A local average in the hard-core lattice gas on the stacked honeycomb lattice with two types of bond

The infinite stacked honeycomb lattice has sites A and B in each cell (x,y,z). With a bare letter meaning cell 0, the bonds of type 1 are the translates of A–A(0,0,1), A–B, A–B(−1,0,0) and B–B(0,0,1); those of type 2 are the translates of A–B(0,−1,0). Each site holds n = 0 or 1 particles. The Boltzmann weight has a factor (1 − nᵢnⱼ) for each bond of type 1, (2/3)^(nᵢnⱼ) for each bond of type 2 and (2/3)^nᵢ for each site. Bound ⟨nᵢ⟩ on site A, averaged over the lattice's symmetries, in any periodic Gibbs state.

Bounds are rounded outwards (lower ones down, upper ones up), and the gaps between them come from the printed numbers.

Averaging over lattice symmetries keeps a state Gibbs. In a Gibbs state any finite set of free sites has Boltzmann probabilities given its boundary (the Dobrushin–Lanford–Ruelle equations), but the boundary's distribution is unknown. So any quantity's average lies between its least and greatest conditional mean, and terms that average to zero by symmetry may be added to it first. The tables give these conditional means, with one boundary state for each distinct row of means, and in each ⟨X⟩ is the wanted average. Boundary states that break an exclusion, or leave the free sites no allowed state, cannot occur and are left out.

Let site 0 = A be free, with the boundary 1 = A(0,0,1), 2 = A(0,0,−1), 3 = B, 4 = B(−1,0,0), 5 = B(0,−1,0). Take X = n₀, Y = (n₁ + n₂ + n₃ + n₄ + n₅)/5 and V = n₅. By symmetry ⟨X⟩ = ⟨Y⟩ and ⟨X⟩ = ⟨V⟩.
boundary | odds 0:1 | X | Y | V | X − (20/27)(X − Y) + (4/35)(X − V) | X − (11/40)(X − Y) − (1/87)(X − V)
00000 | 3:2 | 2/5 | 0 | 0 | 0.149 | 0.285
00001 | 9:4 | 4/13 | 1/5 | 1 | 0.149 | 0.286
00010 | 1:0 | 0 | 1/5 | 0 | 4/27 | 0.055
00011 | 1:0 | 0 | 2/5 | 1 | 0.182 | 0.121
00110 | 1:0 | 0 | 2/5 | 0 | 0.296 | 0.110
00111 | 1:0 | 0 | 3/5 | 1 | 0.330 | 0.176
01110 | 1:0 | 0 | 3/5 | 0 | 0.444 | 0.165
01111 | 1:0 | 0 | 4/5 | 1 | 0.478 | 0.231
11110 | 1:0 | 0 | 4/5 | 0 | 0.593 | 0.220
11111 | 1:0 | 0 | 1 | 1 | 0.626 | 997/3480
X − (20/27)(X − Y) + (4/35)(X − V) is least at 00010, so ⟨X⟩ ≥ 4/27. X − (11/40)(X − Y) − (1/87)(X − V) is greatest at 11111, so ⟨X⟩ ≤ 997/3480.

Let sites 0 = A and 1 = A(0,0,1) be free, with the boundary 2 = A(0,0,−1), 3 = B, 4 = B(−1,0,0), 5 = B(0,−1,0), 6 = A(0,0,2), 7 = B(0,0,1), 8 = B(−1,0,1), 9 = B(0,−1,1). Take X = (n₀ + n₁)/2, Y = (n₂ + n₃ + n₄ + n₅ + n₆ + n₇ + n₈ + n₉)/8 and V = (n₅ + n₉)/2. By symmetry ⟨X⟩ = ⟨Y⟩ and ⟨X⟩ = ⟨V⟩.
boundary | odds 00:01:10 | X | Y | V | X − (3/5)(X − Y) + (1/8)(X − V) | X − (1/7)(X − Y) − (1/219)(X − V)
00000000 | 3:2:2 | 2/7 | 0 | 0 | 3/20 | 0.244
00000001 | 9:4:6 | 5/19 | 1/8 | 1/2 | 0.151 | 0.244503
00000010 | 3:0:2 | 1/5 | 1/8 | 0 | 0.180 | 0.188
00000011 | 3:0:2 | 1/5 | 1/4 | 1/2 | 0.193 | 0.209
00000110 | 3:0:2 | 1/5 | 1/4 | 0 | 0.255 | 0.206
00000111 | 3:0:2 | 1/5 | 3/8 | 1/2 | 0.268 | 0.226
00001110 | 3:0:2 | 1/5 | 3/8 | 0 | 0.330 | 0.224
00001111 | 3:0:2 | 1/5 | 1/2 | 1/2 | 0.343 | 0.244
00010010 | 9:0:4 | 2/13 | 1/4 | 1/2 | 0.168 | 0.169
00010110 | 9:0:4 | 2/13 | 3/8 | 1/2 | 0.243 | 0.187
00011110 | 9:0:4 | 2/13 | 1/2 | 1/2 | 0.318 | 0.205
00100100 | 1:0:0 | 0 | 1/4 | 0 | 3/20 | 0.036
00100101 | 1:0:0 | 0 | 3/8 | 1/2 | 0.163 | 0.056
00101100 | 1:0:0 | 0 | 3/8 | 0 | 0.225 | 0.054
00101101 | 1:0:0 | 0 | 1/2 | 1/2 | 0.238 | 0.074
10001110 | 1:0:0 | 0 | 1/2 | 0 | 0.300 | 0.071
10001111 | 1:0:0 | 0 | 5/8 | 1/2 | 0.313 | 0.092
X − (3/5)(X − Y) + (1/8)(X − V) is least at 00000000 and 00100100, so ⟨X⟩ ≥ 3/20. X − (1/7)(X − Y) − (1/219)(X − V) is greatest at 00000001, so ⟨X⟩ ≤ 0.2446.

Using every such identity gives a linear program for the boundary states' probabilities. Each row below adds one set of free sites, which replaces any that it contains. Gaps are relative to |⟨nᵢ⟩|, which is 0.195 at the last row's midpoint.
region added | unknowns | ⟨nᵢ⟩ ≥ | ⟨nᵢ⟩ ≤ | gap | time
each single site | 18 | 0.148 | 0.286 | 71% | 0.01 s
B(0,−1,0), A | 58 | 0.148 | 0.274 | 65% | 0.01 s
A, A(0,0,1) | 96 | 0.151 | 0.221 | 36% | 0.03 s
B(−1,0,0), A | 148 | 0.151 | 0.211 | 31% | 0.3 s
B(0,−1,0), A, A(0,0,1) | 388 | 0.151 | 0.210 | 30% | 0.2 s
B(−1,0,0), A, A(0,0,1) | 768 | 0.176 | 0.208 | 16% | 1 s
B(0,−1,0), A, B(0,−1,1), A(0,0,1) | 635 | 0.176 | 0.208 | 16% | 0.5 s
A, B(−1,0,1), A(0,0,1), B(0,0,1), A(0,0,2) | 1,683 | 0.181 | 0.208 | 14% | 3 s

In row 6, the range is [0.000, 0.401] from one region and its own symmetries alone, [0.156, 0.225] with identities between single sites and [0.171, 0.211] with those between pairs. With the weight (2/3)^(nᵢnⱼ) changed to w^(nᵢnⱼ), row 6 gives [0.169, 0.208] at w = 1/3, [0.173, 0.208] at w = 1/2, [0.178, 0.210] at w = 4/5 and [0.179, 0.212] at w = 7/8.